Cutting planes from counting electrons and coupling spins: 9 electrons in 8 orbitals of H₃C···Cl···SiH₃ with Cl 1.88 Å from C and 3.33 Å from Si

The reacting complex H₃C···Cl···SiH₃, with Cl 1.88 Å from C and 3.33 Å from Si, in a straight line. Bond lengths in Å: C–H3, C–H5 1.08. We keep 9 electrons in 8 localized ROHF/cc-pVDZ orbitals of the doublet, and freeze the other 34. Filled in the mean field: 1 = σ(C–H5), 2 = σ(C–H3), 3 = σ(Cl–C), 4 = p(Cl). Half filled: 5 = sp(Si). Empty: 6 = σ*(Cl–C), 7 = σ*(C–H3), 8 = σ*(C–H5).

H = Σ h_pq E_pq + ½ Σ (pq|rs)(E_pq E_rs − δ_qr E_ps), where E_pq = a_p†a_q + b_p†b_q, and a and b annihilate up and down electrons. Our bounds are for this finite model, defined by these rounded integrals, with h_pq = h_qp, (pq|rs) = (qp|rs) = (rs|pq) and all others zero. Repulsion integrals under 15 were replaced by their mean field. All energies are in millihartree.
h11 = −3521, h22 = −3515, h33 = −3686, h44 = −2908, h55 = −1486, h66 = −3109, h77 = −2614, h88 = −2619, h12 = −153, h13 = −104, h14 = −37, h15 = −1, h16 = 91, h17 = −58, h18 = −361, h23 = −104, h24 = 19, h25 = −1, h26 = 91, h27 = −363, h28 = −58, h35 = −112, h36 = 189, h37 = −49, h38 = −49, h48 = −15, h56 = 244, h57 = −1, h58 = −1, h67 = −30, h68 = −30, h78 = 25
(11|11) = 707, (11|22) = 413, (11|33) = 357, (11|44) = 231, (11|55) = 114, (11|66) = 410, (11|77) = 416, (11|88) = 636, (22|22) = 707, (22|33) = 357, (22|44) = 228, (22|55) = 114, (22|66) = 410, (22|77) = 636, (22|88) = 416, (33|33) = 584, (33|44) = 425, (33|55) = 162, (33|66) = 509, (33|77) = 354, (33|88) = 354, (44|44) = 525, (44|55) = 191, (44|66) = 372, (44|77) = 226, (44|88) = 229, (55|55) = 412, (55|66) = 162, (55|77) = 113, (55|88) = 113, (66|66) = 518, (66|77) = 408, (66|88) = 408, (77|77) = 627, (77|88) = 417, (88|88) = 627
(12|12) = 17, (16|16) = 24, (17|17) = 20, (18|18) = 152, (26|26) = 24, (27|27) = 152, (28|28) = 20, (34|34) = 28, (36|36) = 130, (46|46) = 16, (67|67) = 22, (68|68) = 22, (78|78) = 20
(11|12) = 19, (11|27) = 94, (11|28) = 29, (11|35) = 26, (11|36) = −106, (11|38) = 24, (11|48) = 16, (11|56) = −36, (11|67) = 27, (22|12) = 19, (22|17) = 29, (22|18) = 94, (22|35) = 26, (22|36) = −106, (22|37) = 24, (22|56) = −36, (22|68) = 27, (33|13) = 23, (33|16) = −28, (33|18) = 70, (33|23) = 23, (33|26) = −28, (33|27) = 70, (33|35) = 28, (33|56) = −34, (33|78) = −18, (44|16) = −17, (44|18) = 24, (44|26) = −17, (44|27) = 25, (44|36) = 97, (44|48) = −16, (44|56) = −15, (55|35) = −20, (55|36) = 27, (55|56) = 30, (66|13) = 17, (66|16) = −18, (66|18) = 95, (66|23) = 17, (66|26) = −18, (66|27) = 95, (66|35) = 27, (66|36) = −48, (66|56) = −38, (66|78) = −16, (77|17) = 21, (77|18) = 97, (77|35) = 26, (77|36) = −106, (77|37) = 19, (77|56) = −36, (77|68) = 21, (88|27) = 97, (88|28) = 21, (88|35) = 26, (88|36) = −106, (88|38) = 19, (88|48) = 17, (88|56) = −36, (88|67) = 21
(12|17) = 16, (12|28) = 16, (13|16) = −16, (16|68) = 20, (17|78) = 17, (18|27) = 40, (18|36) = −40, (23|26) = −16, (26|67) = 20, (27|36) = −40, (28|78) = 17, (34|46) = 19

How far can a lower bound on the energy E of the lowest doublet be raised by linear inequalities that can be derived by hand, with no new matrix conditions? The variational 2-RDM (two-electron reduced density matrix) lower bound, or bootstrap, is a semidefinite program. Its unknowns are the one- and two-body moments (expectation values), and it minimizes ⟨H⟩ under conditions that the true state meets. The moments that it finds, the minimizer, need not be those of any state. They can be taken real, and averaged over spin rotations. For an open shell, averaging over rotations makes the program smaller but the bound weaker. We start with the sum rules ⟨N⟩ = 9, ⟨E_pq N⟩ = 9⟨E_pq⟩ and ⟨S²⟩ = ¾, and with ⟨O†O⟩ ≥ 0 for every O that removes two electrons (the P condition), adds two (Q) or moves one (G). At each step we try several further conditions, and keep the cheapest that gains at least two thirds as much as the best.

For orbital 1, say, α1 = a1†a1, β1 = b1†b1, α1′ = 1 − α1, n1 = E11, m1 = 2 − n1, S1 is its spin, and s1 and d1 project on single and double occupation. A configuration lists the number of electrons in each orbital. The upper bound comes from a trial state, here the lowest doublet eigenvector, at −17156.015. Its main configurations, with their weights rounded down, are 22221000 97.0%, 22021200 1.0%, 20221020 0.72%, 02221002 0.72%, 21121110 0.12%, 12121101 0.12%. Numbers are computed in floating point unless they are called proved. Proved bounds are rounded outwards. Unproved energies and gains can be off by 1 in their last digit, as we round them so that they add up. Working uses the printed numbers, an expectation value given without working uses the unrounded moments, and a 0 may be a small number rounded.

Step 1. P, Q and G give −17158.835, which leaves a gap of 2.820. We show a few of the moments, rounded, in units of 10⁻⁴. We mostly pick ones that differ a lot from the trial state's, or that a test below depends on.
moment | meaning | trial state | minimizer
d6 | σ*(Cl–C) doubly occupied | 111 | 130
S1·S5 | spin correlation of σ(C–H5) and sp(Si) | 0 | 43
S2·S5 | spin correlation of σ(C–H3) and sp(Si) | 0 | 43
S5·S6 | spin correlation of sp(Si) and σ*(Cl–C) | 0 | −176
S5·S7 | spin correlation of sp(Si) and σ*(C–H3) | 0 | 37
E65 | an electron from sp(Si) to σ*(Cl–C) | −73 | −107
E63² | a pair from σ(Cl–C) to σ*(Cl–C) | −2017 | −2082
Against the trial state, the minimizer changes the terms of H that move no electrons by +5.31. Among the others, it saves most on moving an electron from sp(Si) to σ*(Cl–C) (−1.23), then a pair from σ(Cl–C) to σ*(Cl–C) (−0.84), then a pair from σ(C–H3) to σ*(Cl–C) (−0.68).

To find the numbered tests, we scan thousands of simple inequalities at the minimizer, and pick a few that it breaks, favouring short ones with a large estimated gain. For contrast, we sometimes add one that it meets.

(1) X = β5 + β6 − α6 takes integer values, so X(X − 1) ≥ 0.
⟨½X(X − 1)⟩ = ⟨α6 − β5α6 + β5β6 − α6β6⟩ = 140 − 133 + 16 − 130 = −107, which is impossible. The trial state gives 13.8.

(2) Let T = S3 + S5 + S6, the spin of σ(Cl–C), sp(Si) and σ*(Cl–C), and X = s5 − s3 − s6. If just 5 is singly occupied, X = 1 and a spin is left over, so T² ≥ ¾. Otherwise X ≤ 0. So T² ≥ ¾X.
⟨T² − ¾X⟩ = ⟨(3/2) s3 + (3/2) s6 + 2 S3·S5 + 2 S3·S6 + 2 S5·S6⟩ = (3/2)(40) + (3/2)(21) + 2(19) + 2(−17) + 2(−176) = −256.5, which is impossible. The trial state gives 45. Mixing in 256.5/301.5 ≈ 85% of the trial state would repair it, so alone it can close at most that much of the gap.

(3) Let F be the part of H on σ(C–H3), sp(Si) and σ*(C–H3), with the mean field of electrons outside (2 in orbital 1, 2 in orbital 3, 2 in orbital 4), which makes h22 = −1536, h55 = −552, h77 = −642, h25 = −1, h27 = −1 and h57 = −1.
Diagonalizing it for each number of electrons and spin that can occur there, and rounding down to eighths, shows that F is at least: (0, 0) 0, (1, ½) −1536.125, (2, 0) −2378.5, (2, 1) −1974.125, (3, ½) −2702.5, (3, 3/2) −2019, (4, 0) −2614.5, (4, 1) −2098.125, (5, ½) −1897.125, (6, 0) −566.
With X = n2 + n5 + n7 − 3 and T = S2 + S5 + S7, it follows that F ≥ L = −2874 − 90 X + 246 X² + 228 T². This is a subsystem constraint.
As plain numbers, the minimizer has ⟨F⟩ = −2697.88, ⟨X⟩ = 0.0001, ⟨X²⟩ = 0.0029 and ⟨T²⟩ = 0.7647, so ⟨F − L⟩ = −2697.88 + 2874 + 90(0.0001) − 246(0.0029) − 228(0.7647) ≈ 1.06, so it holds. The trial state gives 3.33.

A triangle inequality says that the probabilities of an occupation pattern on three spin orbitals and of its opposite have a nonnegative sum.
A condition's cost is its number of Lagrange multipliers: one for an equation or inequality, and r(r + 1)/2 for each spin block with r rows, which makes 6304 for P, Q and G. Its gain is the rise in the bound when we add it and solve again.
condition | cost | gain
(1) alone | 1 | 0.176
(2) alone | 1 | 0.187
(1) and (2) | 2 | 0.254
(1) for every choice of orbitals | 56 | 0.246
(2) for every choice of orbitals | 168 | 0.261
all triangle inequalities | 1120 | 0.299
We keep (1) and (2), and the gap falls to 2.566.

Step 2. The unit is now 10⁻⁵.
moment | meaning | trial state | minimizer
d6 | σ*(Cl–C) doubly occupied | 1109 | 1299
m1n6 | holes in σ(C–H5) times electrons in σ*(Cl–C) | 277 | 1346
m3n6 | holes in σ(Cl–C) times electrons in σ*(Cl–C) | 4437 | 4940
S5·S8 | spin correlation of sp(Si) and σ*(C–H5) | 0 | 191
E63² | a pair from σ(Cl–C) to σ*(Cl–C) | −20172 | −20810

(4) X = α5 + α6 − α3′ − α4′ takes integer values, so X(X − 1) ≥ 0.
⟨½X(X − 1)⟩ = ⟨α3′ + α4′ + α3′α4′ − α3′α5 − α3′α6 − α4′α5 − α4′α6 + α5α6⟩ = 1307 + 32 + 1 − 739 − 1294 − 22 − 30 + 669 = −76, which is impossible. The trial state gives 26.6. So alone it can close at most 76/102.6 ≈ 74% of the gap.

(5) The spin of σ(Cl–C) can couple to σ*(Cl–C) only while that holds one electron, and S3·S6 is −¾ in a singlet and ¼ in a triplet. So S3·S6 ≥ −¾ s6.
⟨¾ s6 + S3·S6⟩ = ¾(192) + (−177) = −33, which is impossible. The trial state gives 8.8. So alone it can close at most 33/41.8 ≈ 79% of the gap.

(6) W = 2 S3·S6 + S5·S6 vanishes unless σ*(Cl–C) has an unpaired electron. If only orbital 3 has one too, W ≥ −3/2, and if only 5 has, W ≥ −¾. If both have, W is ¾ in the quartet and −¾ ± ½√3 in the doublets. So, rounding down, W ≥ −(13/8) s6.
⟨(13/8) s6 + 2 S3·S6 + S5·S6⟩ = (13/8)(192) + 2(−177) + (−144) = −186, which is impossible. The trial state gives 52. So alone it can close at most 186/238 ≈ 78% of the gap.

condition | cost | gain
(4) alone | 1 | 0.030
(5) alone | 1 | 0.014
(6) alone | 1 | 0.033
(5) for every choice of orbitals | 56 | 0.014
(6) for every choice of orbitals | 336 | 0.040
all triangle inequalities | 1120 | 0.045
The last addition has cut the gain of all triangle inequalities from 0.299 to 0.045. We keep (6) alone, and the gap falls to 2.533.

Step 3. The unit is now 10⁻⁴.
moment | meaning | trial state | minimizer
m1n6 | holes in σ(C–H5) times electrons in σ*(Cl–C) | 28 | 135
m3n6 | holes in σ(Cl–C) times electrons in σ*(Cl–C) | 444 | 495
S3·S5 | spin correlation of σ(Cl–C) and sp(Si) | 0 | −28
E62² | a pair from σ(C–H3) to σ*(Cl–C) | −277 | −558
E63² | a pair from σ(Cl–C) to σ*(Cl–C) | −2017 | −2083

(7) X = α5 + α6 − α3′ − α4′ − β4′ takes integer values, so X(X − 1) ≥ 0.
⟨½X(X − 1)⟩ = ⟨α3′ + α4′ + β4′ + α3′α4′ + α3′β4′ − α3′α5 − α3′α6 + α4′β4′ − α4′α5 − β4′α5 − α4′α6 − β4′α6 + α5α6⟩ = 131 + 3 + 3 + 0 + 0 − 79 − 129 + 3 − 2 − 3 − 3 − 3 + 72 = −7, which is impossible. The trial state gives 3.6. So alone it can close at most 7/10.6 ≈ 66% of the gap.

condition | cost | gain
(7) alone | 1 | 0.025
(4) alone | 1 | 0.028
all triangle inequalities | 1120 | 0.035
We keep (4) alone, and the gap falls to 2.505.

One more scan finds no promising inequality that differs much from the earlier tests, so we stop.

Erdahl's T1 condition is ⟨O†O + OO†⟩ ≥ 0 for any sum O of products of three annihilators. The three-body terms cancel. T2 is like T1, but for products of a creator followed by two annihilators. T2′ extends T2 by letting each of its two squares add its own single annihilators, on any of the same orbitals, to O.
These three additions cost 4, and close 11% of the gap. Leaving out each addition in turn would lose 0.000, 0.031 and 0.028. So (1) and (2) could now be dropped. For comparison, P, Q and G would leave 0.559 with all of T1 at a cost of 15792, or 0.038 with all of T2′ at a cost of 164856. On top of all of T2′, our inequalities would add next to nothing.

For the member of the multiplet with Sz = S, which S₊ annihilates, instead of the average over rotations, P, Q and G alone would cost 18200 and leave an energy gap of 2.073.

For the conditions that we kept, the Lagrange multipliers write H as a constant plus terms with nonnegative expectation values (a sum-of-squares certificate, too long to print). Rounding them and the trial state, checking in exact arithmetic and rounding the result outwards proves −17158.520 ≤ E ≤ −17156.014.
Evaluating the certificate in the trial state shows where the remaining gap is, rounded so as to add up: 0.345 in P, 0.499 in Q, 1.640 in G, 0.010 in (6) and 0.011 in (4). The other condition has under 0.001.